The second [3,1]S level of four electrons on a many-valley donor of charge 4, by projecting the repulsion

In an isotropic effective-mass model, four electrons with spin and valley labels are bound to a fixed charge Z = 4. In the continuum and in effective hartree, H = Σᵢ(pᵢ²/2 − 4/rᵢ) + Σᵢ<ⱼ 1/rᵢⱼ. The sector [3,1]S has an orbital function of Young symmetry [3,1] (three electrons can share an orbital, but not four), L = 0 and even parity, with multiplets at E₁ ≤ E₂ ≤ …. Enclose E₂.

Bounds and ranges are rounded outwards (lower ends down, upper ends up), with the blocks' levels rounded down. The shares kept and each step's gap come from the printed numbers.

Without repulsion the orbitals lie at −8/n², and [3,1]S begins with 1s³2s at −26; 1s³3s at −24.889; 1s³4s at −24.5. So E₂ ≥ −24.889. As Z → ∞ the second level becomes 1s³3s. The hydrogenic Slater integrals of 1s³3s, in units of Z, are F⁰ = 5/8 for 1s²; F⁰ = 815/8192, G⁰ = 189/32768 for 1s3s.

For a projector P on pair functions, Cauchy–Schwarz gives 1/r₁₂ ≥ P(P r₁₂ P)⁻¹P (Bazley). With a single function this replaces ⟨1/r₁₂⟩ by 1/⟨r₁₂⟩. At Z = 4 the six pairs of 1s³3s [3,1]S are:
pair | number | ⟨1/r₁₂⟩ | ⟨r₁₂⟩ | share kept
1s² [2]S | 3 | F⁰ = 2.500 | 0.5469 | 73%
1s3s [1,1]S | 2 | F⁰ − G⁰ = 0.3749 | 3.403 | 78%
1s3s [2]S | 1 | F⁰ + G⁰ = 0.4210 | 3.398 | 70%
Summed over pairs, that keeps 6.37 of a repulsion of 8.67.

Let P cover all pairs from 1s–3s, so that an electron outside this set feels no repulsion. Lower all omitted orbitals of each l to the first of them, written for instance ≥4s (Fox). This comparison Hamiltonian splits into blocks. The inner block, with all four in the set, has 15 states, starting at −18.620 and −18.068. The others have infinitely degenerate levels. Here are the lowest few, one for each symmetry of the core, which is named by its largest component:
1s³ [3]S + ≥4s: −18.380 − 8/16 ≥ −18.880
1s² [2]S + ≥2p, ≥2p: −14.111 − 8/4 − 8/4 ≥ −18.111
The first undercuts −18.068, so E₂ ≥ −18.880.

Next we add hydrogenic shells or compact orbitals r^(l+j) exp(−8r), j = 0, 1, …, whose one-electron levels are also replaced by lower bounds. Compact (1,1) means one s and one p in all. At each step E₂ lies above the lesser of the two block columns, and below full CI in the same orbitals, all verified in interval arithmetic. Gaps are relative to 7.513, the best CI energy's rise above −24.889, and times leave out the integrals and the other moves.
step | added | states | inner block's second level | lowest other block | CI | gap | seconds | other moves tried, and their gaps
1 | 1s–3s | 15 | −18.068 | [3]S + ≥4s at −18.880 | −16.025 | 38% | 0.05 | –
2 | 4s–5s | 105 | −18.447 | [3]S + ≥6s at −18.588 | −17.107 | 20% | 0.02 | compact (1,1): 28%
3 | compact (1,1) | 246 | −17.842 | [3]S + ≥6s at −17.983 | −17.221 | 10% | 0.06 | 6s–7s: 18%
4 | compact (2,2,1) | 673 | −17.583 | [2]S + ≥2p, ≥2p at −17.729 | −17.329 | 5.3% | 0.2 | 6s–7s: 8.7%
5 | 6s–7s, 2p | 1890 | −17.575 | [3]S + ≥8s at −17.620 | −17.338 | 3.8% | 0.5 | compact (3,3,2,1): 4.5%
6 | compact (3,3,2,1) | 4570 | −17.492 | [3]S + ≥8s at −17.538 | −17.367 | 2.3% | 0.7 | 8s–9s: 3.1%
7 | 8s–9s | 7037 | −17.492 | [3]S + ≥10s at −17.493 | −17.367 | 1.7% | 3.8 | compact (5,4,3,2): 1.8%
8 | compact (5,4,3,2) | 16973 | −17.462 | [3]S + ≥10s at −17.463 | −17.375 | 1.2% | 3.9 | 10s: 1.7%
9 | compact (7,6,5,4,3) | 78703 | −17.438 | [3]S + ≥10s at −17.436 | −17.376 | 0.83% | 22 | 10s: 1.2%
Step 2 moves the limiting block's ≥4s to ≥6s, worth 8(1/16 − 1/36) = 0.278, and the bound, now set by [3]S + ≥6s, gains 0.292. Step 5 moves the limiting block's ≥2p to ≥3p for two electrons, worth 8(1/4 − 1/9 + 1/4 − 1/9) = 2.22, and the bound, now set by [3]S + ≥8s, gains 0.109. Thus −17.438 ≤ E₂ ≤ −17.376, from step 9.

These diagnostics are uncertified, and use unrounded values. The last CI state's repulsion of 6.32 comes mainly from the pair symmetries below. The fourth column is the share that the projection misses in each step's own CI state, or a dash if that has no such pairs. The last is how far the second inner level, whichever state that then is, falls if this symmetry's repulsion is dropped.
symmetry | pairs | repulsion | missed at steps 1–9 | fall
[2]S | 3.99 | 6.03 | 22%, 18%, 5.2%, 2.5%, 2.4%, 1.7%, 1.7%, 1.4%, 0.92% | 6.84
[1,1]S | 2.00 | 0.274 | 20%, 1.0%, 0.96%, 0.91%, 0.32%, 0.22%, 0.22%, 0.17%, 0.12% | 0.442
[2]P° | 0.01 | 0.0138 | –, –, 19%, 6.7%, 6.1%, 3.3%, 3.3%, 2.6%, 1.6% | 0.0172
In all 0.056 is missed, 99% of it in [2]S pairs, against a last gap of 0.062. Traces aside, the CI state (in brackets, the inner block's) has 3.993 (3.994) s and 0.007 (0.006) p electrons, and in unscreened orbitals it includes 41% (42%) 1s³4s, 38% (38%) 1s³5s, 5.1% (5.3%) 1s³2s and 4.9% (4.6%) 1s³6s.

The [3,1]S continuum starts at the lowest [3]S level of three electrons, which a separate calculation puts in [−17.300, −17.299]. So E₂ is bound by 0.076 to 0.139. Step 9's other eigenvalues put E₁ in [−17.578, −17.514]. With the inner block's next level in place of its second, the best step gives only E₃ ≥ −17.436, which proves no gap above E₂.

Beyond first order, Δ = E₂ + (14/9)Z² − 2.16769Z lies in [−1.220, −1.157]. Projection and CI at other charges give:
Z = 6 (1s–5s + 25 compact): E₂ in [−44.257, −44.144], Δ in [−1.264, −1.150]
Z = 10 (1s–4s + 25 compact): E₂ in [−135.262, −135.007], Δ in [−1.384, −1.128]